From density inequalities to an energy bound: Fm¹⁸⁺

The fermium ion Fm¹⁸⁺ has 82 electrons and a fixed nucleus, with H = Σᵢ(−½∇ᵢ² − 100/rᵢ) + W (continuum, nonrelativistic, atomic units), where W sums 1/rᵢⱼ over 3321 pairs. A state with density ρ has kinetic energy T ≥ K∫ρ^(5/3) with K = 2.235 (Lieb–Thirring, with Frank, Hundertmark, Jex and Nam's constant), and ⟨W⟩ ≥ D(ρ) − C∫ρ^(4/3) with C = 1.68 (Lieb–Oxford), where D is the Hartree energy. Use them to bound Fm¹⁸⁺'s lowest energy E.

Bounds are rounded outwards (lower ones down, upper ones up). Gaps and percentages come from the printed numbers.

The Hartree–Fock determinant [Xe] 4f¹⁴ 5d¹⁰ 5f⁴ ⁵I gives E ≤ −31183. It has T = 31184 against K∫ρ^(5/3) = 23229, and a repulsion 482 below its Hartree energy against the allowance C∫ρ^(4/3) = 1056 (ρ spherically averaged). So Lieb–Thirring gives away 7955, or 26% of T, and Lieb–Oxford 574.

Without W, Lieb–Thirring gives E ≥ −1.471 × 100² × 82^(1/3) ≥ −63908, where the exact shells give −100²(2/2 + 8/8 + 18/18 + 32/32 + 22/50) ≥ −44400. To keep W, use D(ρ) ≥ ∫Vρ − D(σ), which drops D(ρ − σ) ≥ 0. Here σ is a sum of Gaussians of charges q and radii a, with the potential V = Σq erf(r/a)/r. Then E ≥ 82μ − D(σ) + ∫min[Kρ^(5/3) − Cρ^(4/3) − (100/r − V + μ)ρ], minimized over ρ at each point. With (q, a) = (1.6, 0.0076), (9.8, 0.037), (28.2, 0.12), (41.8, 0.34) and μ = −20, E ≥ −47118. That is still 2718 below the bare shells.

Instead, apply Lieb–Thirring only to a share ε of T, just to tame the concave term, and keep the rest exact. As f(ρ) = εKρ^(5/3) − Cρ^(4/3) ≥ −C²ρ/(4εK), that costs about εT + 82C²/(4εK) = 31184ε + 25.9/ε, which suggests ε ≈ 0.029. The full bound is best at ε = 0.028, which leaves 82 electrons in h = −0.486∇² − 100/r + V − C²/(0.112K), a shift of about 11.3. Then (q, a) = (1.2, 0.0085), (4.9, 0.033), (13.5, 0.085), (32.4, 0.22), (29.9, 0.56) gives D(σ) ≤ 11066.19 (the unrounded sum of self-energies near 67.6, 290, 855, 1904, 637 and cross terms near 195, 214, 199, 72.3, 819, 805, 295, 2093, 804, 1817) and, per electron, the lower bounds 1s² −4505.99, 2s² −809.63, 2p⁶ −785.17, 3s² −225.85, 3p⁶ −213.89, 3d¹⁰ −191.61, 4s² −76.23, 4p⁶ −70.62, 4d¹⁰ −60.14, 4f¹⁴ −45.61, 5s² −34.72, 5p⁶ −32.41, 5d¹⁰ −28.30, 5f⁴ −23.22, so E ≥ −21449.30 − 11066.19 ≥ −32516.

A better line under f is a tangent to its convex envelope g, taken at the local value of σ: f(ρ) ≥ g(σ) + g′(σ)(ρ − σ). For ε = 0.041, g = f above ρ = (C/(2εK))³ = 770, where the determinant has about 22 electrons. Now h = −0.4795∇² − 100/r + V + g′(σ), with (q, a) = (0.15, 0.0044), (1.2, 0.01), (5.1, 0.035), (13.4, 0.087), (32.6, 0.22), (29.6, 0.56). The tables give its terms at a few radii (adding V's parts as rounded), and then its filled levels beside the unscreened ones.

r | σ | V | g′(σ)
0.01 | 105000 | 15 + 101 + 160 + 173 + 167 + 60 = 676 | 234
0.03 | 14100 | 5 + 40 + 132 + 167 + 166 + 60 = 570 | 35.0
0.1 | 1460 | 1 + 12 + 51 + 120 + 156 + 59 = 399 | −5.76
0.3 | 108 | 0.5 + 4.0 + 17.0 + 44.7 + 102.8 + 54.4 = 223.4 | −7.70
1 | 1.25 | 0.1 + 1.2 + 5.1 + 13.4 + 32.6 + 29.3 = 81.7 | −7.70

subshell | electrons | −100²/(1.918n²) | determinant's orbital energy | level ≥
1s | 2 | −5214 | −4431 | −4355.44
2s | 2 | −1303 | −800 | −789.80
2p | 6 | −1303 | −776 | −768.65
3s | 2 | −579 | −220 | −219.91
3p | 6 | −579 | −208 | −209.17
3d | 10 | −579 | −186 | −188.74
4s | 2 | −326 | −69.4 | −72.07
4p | 6 | −326 | −63.6 | −66.81
4d | 10 | −326 | −52.9 | −56.77
4f | 14 | −326 | −37.8 | −42.59
5s | 2 | −209 | −25.8 | −30.99
5p | 6 | −209 | −23.3 | −28.78
5d | 10 | −209 | −18.7 | −24.77
5f | 4 | −209 | −13.4 | −19.74

With D(σ) ≤ 11153.78 (the unrounded sum of self-energies near 2.04, 57.4, 296, 823, 1927, 624 and cross terms near 18.6, 24.5, 26.0, 25.1, 8.95, 190, 207, 200, 71.6, 822, 842, 304, 2084, 790, 1810) and ∫[σg′(σ) − g(σ)] ≤ 356.13, E ≥ −20754.90 − 11153.78 − 356.13 ≥ −32265. Other shares, with σ refitted, give:

ε | constant shift: E ≥ | tangent: E ≥ | gain
0.01 | −33606 | −33596 | 10
0.02 | −32628 | −32546 | 82
0.08 | −33700 | −32467 | 1233
0.2 | −38512 | −33502 | 5010

Evaluating each step in the determinant splits the gap (uncertified):

step | constant, ε = 0.028 | tangent, ε = 0.041
Lieb–Oxford | 574 | 574
Lieb–Thirring on εT | 223 | 326
replacing f by a line | 519 | 169
D(ρ − σ) | 1 | 2
the rest (orbital relaxation, mesh and rounding) | 16 | 11

The pointwise, constant and tangent bounds miss the determinant by 51%, 4.3% and 3.5% of its energy. In the last, Lieb–Oxford causes 53% of the gap. The bound −32265 closes 92% of the bare shells' gap. Onsager's smearing, which needs no share of T, gives the best bound, E ≥ −31649. The pointwise, constant and tangent bounds took 0.3, 0.7 and 4 seconds, but the constant one started from the σ of Onsager's bound, which took 4.